A spin-1 Coulomb problem with Rashba coupling, in a Zeeman field

In effective atomic units, H = ½p² + 0.25(S_xp_y − S_yp_x) − S_z − 1/r, with spin-1 matrices S. Enclose E, the second level with J_z = L_z + S_z = 1, in the 2D continuum.

Bounds are rounded outwards (lower ones down, upper ones up), and each ε up to which W ≥ 0 is proved is rounded down. Gaps and percentages come from the printed numbers.

Without the attraction, H₀ has the lowest band ½p² − √((0.25p_y)² + (0.25p_x)² + 1²). At its minimum the spin lies along the field, and the energy is E₀ = −1.

Giving 0.465p² to the attraction puts its second level in this sector, n = 3/2, at −(2/9)/0.93. Then the band of H₀ − 0.465p² starts at −1. Together, E ≥ −1.2390.

To prove E ≥ ε, show that H − ε has at most one negative eigenvalue. For a share t of the kinetic energy, write H − ε = [t(p² + λ²)/2 − 1/r] + W. The bracket is diagonal in the Sturmians, which are Coulomb functions with the common exponent λ and ⟨1/r⟩ = 1. Its entries are tλn − 1, with n = radial nodes + |m| + ½, so only the first few are negative. If W ≥ 0, then W ≥ WP(PWP)⁻¹PW for any projector P (Aronszajn), and with P on a few Sturmians that leaves a finite matrix.

Now P takes all Sturmians with n ≤ N. The upper bound is Rayleigh–Ritz's in the same shells, with its own λ, and both are checked in interval arithmetic.
N | functions | λ | t | lower | upper | gap/binding | seconds, given λ
3/2 | 3 | 0.7 | 0.94 | −1.2325 | −1.2220 | 0.046 | 0.01
5/2 | 6 | 0.7 | 0.938 | −1.23038 | −1.22922 | 0.0050 | 0.01
9/2 | 12 | 1 | 0.459 | −1.229768 | −1.229736 | 1.4e-4 | 0.01
13/2 | 18 | 1 | 0.45 | −1.22975118 | −1.22975093 | 1.1e-6 | 0.009
19/2 | 27 | 1 | 0.45 | −1.22975104291 | −1.22975104267 | 1.0e-9 | 0.009
The binding energy obeys 0.22975104267 ≤ E₀ − E ≤ 0.22975104291, and relative gaps use its lower end. The earlier lower bound falls short of the best upper one by 4.0% (shared kinetic energy).

At N = 9/2 and λ = 1, a small t leaves more Sturmians with tλn < 1, and a large t makes W ≥ 0 fail sooner:
t | 1/(tλ) | W ≥ 0 is proved up to ε = | lower
0.05 | 20.0 | −1.0250 | none found
0.1 | 10.0 | −1.0500 | none found
0.3 | 3.33 | −1.1500 | −1.22986
0.459 | 2.18 | −1.2295 | −1.229768
0.72 | 1.39 | −1.3600 | −1.361

The best Ritz function's moments (uncertified) are ⟨1/r⟩ ≈ 0.454, ⟨r⟩ ≈ 3.39, ⟨S_xp_y − S_yp_x⟩ ≈ −0.0617 and ⟨S_z⟩ ≈ 0.995. The weights of abs(m) = 0, 1 and 2 are 0.9948, 0.0051 and 3.3e-5.

Other levels, bounded the same way:
sector | level | lower | upper | level − E ≥ | ≤
J_z = 0 | 1 | −2.07356 | −2.07355 | −0.84381 | −0.84379
J_z = 2 | 1 | −1.23321 | −1.23320 | −0.00346 | −0.00344
J_z = −1 | 1 | −1.08846 | −1.08845 | 0.14129 | 0.14131
J_z = 1 | 1 | −3.02315 | −3.02314 | −1.79340 | −1.79338

Varying the Zeeman field:
Zeeman field | E₀ | binding at least | at most
0 | −0.03125 | 0.24255 | 0.24258
0.5 | −0.5 | 0.23391 | 0.23394
1 | −1 | 0.22975 | 0.22976
2 | −2 | 0.22676 | 0.22677
4 | −4 | 0.22482 | 0.22483